Slicing a valley into transverse oscillators

(a) A particle in two dimensions has H = −∇² + V with V = x⁴/2 + x² + 64(y − x²/4)² (ħ²/2m = 1). E₀ is its lowest energy. Bound E₀ from below by solving for y at fixed x, and from above by a trial state.
(b) As in (a), with V = x⁴/2 + x² + 64(y − x²)².

Bounds are rounded outwards (lower ones down, upper ones up). Gaps and percentages come from the rounded numbers as printed.

(a) At fixed x the y oscillator has energy at least 8. So E₀ is at least the lowest level of a particle on the line, for which now V = x⁴/2 + x² + 8. Its ground state is even, so work on x > 0. For real W(x), integrating ‖ψ′ + Wψ‖² by parts gives H = A†A + U, with A = d/dx + W and U = V + W′ − W² (W(0) = 0 leaves no boundary term). As A†A ≥ 0, E₀ ≥ inf U, and a number lies under U if the difference can be written with no negative term.

With W = ax, U = x⁴/2 + (1 − a²)x² + a + 8, and inf U is largest near a = 1.19. For W = 5x/4,
  W′ = 5/4 and W² = 25x²/16
  U = x⁴/2 − 9x²/16 + 37/4
  U − 4655/512 = x⁴/2 − 9x²/16 + 81/512 = (1/2)(x² − 9/16)² ≥ 0
so E₀ ≥ 4655/512 > 9.09.

With W = bx² + ax, U = (1/2 − b²)x⁴ − 2abx³ + (1 − a²)x² + 2bx + a + 8, and inf U is largest near a = 1.18 and b = 0.164. For W = x²/6 + 7x/6,
  W′ = x/3 + 7/6 and W² = x⁴/36 + 7x³/18 + 49x²/36
  U = 17x⁴/36 − 7x³/18 − 13x²/36 + x/3 + 55/6
  U − 55/6 = 17x⁴/36 − 7x³/18 − 13x²/36 + x/3 = (17/36)x²(x − 1)² + (5/9)x(x − 3/4)² + x/48 ≥ 0
so E₀ ≥ 55/6 > 9.16.

Upper bound, in the plane. Under ψ², let x and y − κx²/4 be independent Gaussians with variances α and β, and means 0. The Gaussian has ⟨H⟩ = 1/(4α) + 1/(4β) + ακ²/(16β) + 3α²/2 + α + 64β + 12α²(1 − κ)², and α = 5/16, β = 1/16 and κ = 3/4 give E₀ ≤ 4/5 + 4 + 45/256 + 235/512 + 4 + 75/1024 = 48681/5120 < 9.51.

So 9.16 ≤ E₀ ≤ 9.51, a gap of 3.7% of the zero-point energy. Numerically (uncertified) E₀ ≈ 9.469. On the same scale the lower bounds 9.09 and 9.16 miss it by 4.0% and 3.3%, and the upper by 0.43%. The problem on the line has its level near 9.242, so slicing causes 73% of the best lower bound's miss.

(b) At fixed x the y oscillator has energy at least 8. So E₀ is at least the lowest level of a particle on the line, for which now V = x⁴/2 + x² + 8.

With W = ax, U = x⁴/2 + (1 − a²)x² + a + 8, and inf U is largest near a = 1.19. For W = x,
  W′ = 1 and W² = x²
  U = x⁴/2 + 9
  U − 9 = x⁴/2 ≥ 0
so E₀ ≥ 9.

Upper bound, in the plane. Under ψ², let x and y − κx² be independent Gaussians with variances α and β, and means 0. The Gaussian has ⟨H⟩ = 1/(4α) + 1/(4β) + ακ²/β + 3α²/2 + α + 64β + 192α²(1 − κ)², and α = 1/8, β = 1/15 and κ = 2/3 give E₀ ≤ 2 + 15/4 + 5/6 + 19/128 + 64/15 + 1/3 = 21757/1920 < 11.34.

So 9.00 ≤ E₀ ≤ 11.34, a gap of 21% of the zero-point energy. Numerically (uncertified) E₀ ≈ 11.046. On the same scale the lower bound misses it by 19%, and the upper by 2.7%. The problem on the line has its level near 9.242, so slicing causes 88% of the best lower bound's miss.